Weighted cluster bounds for the site-dependent Hubbard model on a chain with triangles, four-rings and five sites per cell at n = 1

Spin-½ electrons move on an infinite one-dimensional lattice with sites A, B, C, D and E in each cell. Each cell's bonds, with the far end's cell offset in brackets, are of four types:
  α: A–C, A–D, B–C, B–D
  β: A–E, B–E
  γ: C–D
  δ: E–E(1)
Coordination numbers are 3 for A, B, C and D, and 4 for E.

  H = −Σ_bonds t T_ij + Σ_sites U d_i,

with T_ij = Σ_σ (c†_iσ c_jσ + h.c.), n_i = n_i↑ + n_i↓ and d_i = n_i↑ n_i↓. Here t = 1; U = 8 on A and B; U = 0 on C, D and E. There is n = 1 electron per site, and e is the ground-state energy per site. How well do clusters of 2 to 8 sites, and stars, bound e from below?

Bounds are rounded outwards (lower ones down, upper ones up), and levels are rounded down unless marked “about”. Unless stated otherwise, gaps and percentages come from the printed numbers.

Single bonds. Sharing each site's terms equally among its bonds writes H − μ Σ n_i, with μ = 3, as a sum of two-site operators h.
  α, 4 per cell (1 = A, 2 = C): h = −T_12 + (8/3) d_1 − (n_1 + n_2). With N = 0 to 4 electrons the lowest levels are 0, −2, −3.6639, −10/3 and −4/3.
  β, 2 per cell (1 = A, 2 = E): h = −T_12 + (8/3) d_1 − n_1 − 0.75 n_2. The levels are 0, −0.875 − 0.125√65 ≥ −1.8828, −3.3378, −31/24 − (1/24)√1417 ≥ −2.8602 and −5/6.
  γ, 1 per cell (1 = C, 2 = D): h = −T_12 − (n_1 + n_2). The levels are 0, −2, −4, −4 and −4.
  δ, 1 per cell (1 = E, 2 = E): h = −T_12 − 0.75(n_1 + n_2). The levels are 0, −1.75, −3.5, −3.25 and −3.
A cell has ⟨Σ n_i⟩ = 5, so e ≥ [4 × (−3.6639) + 2 × (−3.3378) − 4 − 3.5 + 3 × 5]/5 ≥ −2.7663.

Stars. Give each site its own terms, with μ = 0.5, and half of each of its bonds. Its neighbours then enter through a single orbital 2, with hopping ½√(Σt²).
  A and B: Σt² = 3 × 1², so h = −√0.75 T_12 + 8 d_1 − 0.5 n_1, with lowest levels 0, −0.25 − 0.25√13 ≥ −1.1514, −1.6075, 3.25 − 0.25√237 ≥ −0.5988 and 7 for N = 0 to 4.
  C and D: Σt² = 3 × 1², so h = −√0.75 T_12 − 0.5 n_1, with lowest levels 0, −0.25 − 0.25√13 ≥ −1.1514, −0.5 − 0.5√13 ≥ −2.3028, −0.75 − 0.25√13 ≥ −1.6514 and −1 for N = 0 to 4.
  E: Σt² = 4 × 1², so h = −T_12 − 0.5 n_1, with lowest levels 0, −0.25 − 0.25√17 ≥ −1.2808, −0.5 − 0.5√17 ≥ −2.5616, −0.75 − 0.25√17 ≥ −1.7808 and −1 for N = 0 to 4.
So e ≥ [2 × (−1.6075) + 2 × (−2.3028) − 2.5616 + 0.5 × 5]/5 ≥ −1.5765.

Upper bounds come from trial states. Uncorrelated sites, filled at random so as to minimize just the on-site terms, have energy 0. A Hartree–Fock state (local spins up to 0.34, a net spin of 0.13 per site) gives e ≤ −1.0518. Matrix-product states of bond dimension 16, 40 and 100 give e ≤ −1.0771, −1.0905 and −1.0937, the last with Sᶻ = 1/2 per cell. A gap is the distance from a lower bound to −1.0937, relative to the energy 1.0937 gained over the uncorrelated sites.

Anderson's clusters. Averaging a ground state over the lattice's symmetries keeps its energy and gives equivalent terms equal means. The equivalent sites are A ~ B and C ~ D. So if a cluster operator h has the same total coefficient, for each type of term, as one cell of H − μ Σ n_i, then 5e − 5μ = ⟨h⟩, which is at least the lowest level λ of h over all sectors of particle number and Sᶻ. Each bound has its own best μ, and a cluster's means refer to a mixture of the lowest states of h with the right density. Several clusters (I, II, …) may share h, and then their λ add. In equal sharing, each of them counts once for every symmetric copy that it has per cell. The table gives the lower bound on e when each total is shared equally, and when the shares are optimized. Sites are named by position, so B1 is site B of cell 1.
row | sites | shape | bonds | largest sector | equal weights | optimized | gap | seconds
(a) | A0 C0 D0; A0 E0 E1 | triangle; path | 2α 1γ; 1β 1δ | 9 | −1.7815 | −1.7321 | 58% | 0.1
(b) | A0 C0 D0 E0; A0 B0 E0 E1 | triangle, one dangling site; star | 2α 1β 1γ; 2β 1δ | 36 | −1.6614 | −1.4777 | 35% | 0.2
(c) | A0 C0 D0 E0 E1 | triangle, two dangling sites | 2α 1β 1γ 1δ | 100 | −1.4574 | −1.4508 | 33% | 0.1
(d) | A0 B0 C0 D0 E0 E1 | two triangles, two 4-rings, one dangling site | 4α 2β 1γ 1δ | 400 | −1.1792 | −1.1751 | 7.4% | 0.2
(e) | A0 B0 C0 D0 E0 A1 E1 | two triangles, two 4-rings, two dangling sites | 4α 3β 1γ 1δ | 1225 | −1.2331 | −1.1742 | 7.4% | 1
(f) | E0 A1 B1 C1 D1 E1 E2 | two triangles, two 4-rings, two dangling sites | 4α 2β 1γ 2δ | 1225 | −1.1467 | −1.1425 | 4.5% | 0.9
(g) | A0 B0 C0 D0 E0 A1 B1 E1 | two triangles, two 4-rings, three dangling sites | 4α 4β 1γ 1δ | 4900 | −1.2592 | −1.1730 | 7.3% | 4
(h) | A0 E0 A1 B1 C1 D1 E1 E2 | two triangles, two 4-rings, three dangling sites | 4α 3β 1γ 2δ | 4900 | −1.2126 | −1.1394 | 4.2% | 4
With equal weights (e), (g) and (h) each lose to some smaller cluster. Optimized, (f) with 7 sites beats every equal-weight row.

Number the sites as listed, from 1. Row (a) has bonds α 12 13, γ 23 in I and β 12, δ 23 in II. Its optimized weights, at μ = 1, round to
  h on I = −4(T_12 + T_13)/2 − T_23 + 10.15 d_1 − 1.85 n_1 − 2(n_2 + n_3)/2.
  h on II = −2 T_12 − T_23 + 5.85 d_1 − 0.15 n_1 − 0.71 n_2 − 0.29 n_3.
With 0, 1, 2, … electrons the lowest levels are about 0.00, −4.75, −8.487, −8.487, −8.487, −6.58, 2.45 on I; 0.00, −2.70, −5.07, −5.173, −5.174, −2.73, 3.55 on II. The proved minima give e ≥ [−8.4871 − 5.1739 + 1 × 5]/5 = −1.7322. A separate certificate, not shown, has less rounded coefficients, and its own minima over all particle numbers give −1.7321.

Row (c) has bonds α 12 13, β 14, γ 23, δ 45. Its optimized weights, at μ = 1, round to
  h = −4(T_12 + T_13)/2 − 2 T_14 − T_23 − T_45 + 16 d_1 − 2 n_1 − 2(n_2 + n_3)/2 − 0.31 n_4 − 0.69 n_5.
The levels are about 0.00, −5.28, −9.07, −10.66, −12.254, −12.254, −12.254, −12.16, −12.02, −8.74, 6.00. The proved minimum gives e ≥ [−12.2539 + 1 × 5]/5 ≥ −1.4508.

Row (d) has bonds α 13 14 23 24, β 15 25, γ 34, δ 56. Its optimized weights, at μ = 1, round to
  h = −4(T_13 + T_14 + T_23 + T_24)/4 − 2(T_15 + T_25)/2 − T_34 − T_56 + 16(d_1 + d_2)/2 − 2(n_1 + n_2)/2 − 2(n_3 + n_4)/2 − 0.35 n_5 − 0.65 n_6.
The levels are about 0.00, −3.82, −7.36, −8.95, −10.54, −10.875, −10.875, −10.875, −10.854, −10.61, −8.78, −1.67, 6.00. The proved minimum gives e ≥ [−10.8755 + 1 × 5]/5 = −1.1751.

Row (h) has bonds α 35 36 45 46, β 12 37 47, γ 56, δ 27 78. In its certificate, at μ = 1, h is the sum over rows of the coefficient times the average of the operators.
operators | equal share | mean at equal shares (uncertified) | optimized coefficient, rounded
T_ij on β bonds, total −2:
  T_12 | 1/3 | 1.33 | −0.05
  T_37, T_47 | 2/3 | 0.58 | −1.95
T_ij on δ bonds, total −1:
  T_27 | 1/2 | 0.88 | −0.52
  T_78 | 1/2 | 0.99 | −0.48
d_i on A and B, total 16:
  d_1 | 1/3 | 0.01 | −0.01
  d_3, d_4 | 2/3 | 0.03 | 16.01
n_i on A and B, total −2:
  n_1 | 1/3 | 0.72 | 0.01
  n_3, n_4 | 2/3 | 0.78 | −2.01
n_i on E, total −1:
  n_2 | 1/3 | 1.28 | −0.24
  n_7 | 1/3 | 1.28 | −0.55
  n_8 | 1/3 | 1.53 | −0.21
The terms that leave no choice add −4(T_35 + T_36 + T_45 + T_46)/4 − T_56 − 2(n_5 + n_6)/2.
The levels are about 0.00, −3.82, −7.34, −8.64, −9.94, −10.24, −10.47, −10.699, −10.699, −10.699, −10.697, −10.697, −10.61, −10.44, −8.75, −1.65, 6.00. The proved minimum gives e ≥ [−10.6990 + 1 × 5]/5 = −1.1398. A separate certificate with less rounded coefficients gives −1.1394. Equal weights let ⟨T_12⟩ exceed ⟨T_37⟩ by 0.75, and the optimum brings both to about 0.65.

Reweighting (h) gains 0.0732, or 62% of its gap at equal weights. By the unrounded bounds of separate runs, reweighting only T_ij gives 40% of that gain, only n_i gives 4% and only d_i gives 4%. Reweighting all but T_ij gives 6%, all but n_i gives 58% and all but d_i gives 60%.

The gap 0.0457 of (h) splits among the terms of H by the difference of their uncertified means:
term | coefficient per site | mean in the bound | in the best trial state | part of the gap
T_ij on α bonds | −0.8 | 0.630 | 0.578 | 0.042
T_ij on β bonds | −0.4 | 0.649 | 0.715 | −0.026
T_ij on γ bonds | −0.2 | 1.159 | 1.492 | −0.067
T_ij on δ bonds | −0.2 | 1.088 | 0.620 | 0.094
d_i on A and B | 3.2 | 0.023 | 0.024 | 0.003

Result: −1.1394 ≤ e ≤ −1.0937, a gap of 4.2%. The lower bound comes from the separate certificate for row (h). The best mean-field energy found, −1.0518, is too high by 0.0419 to 0.0876.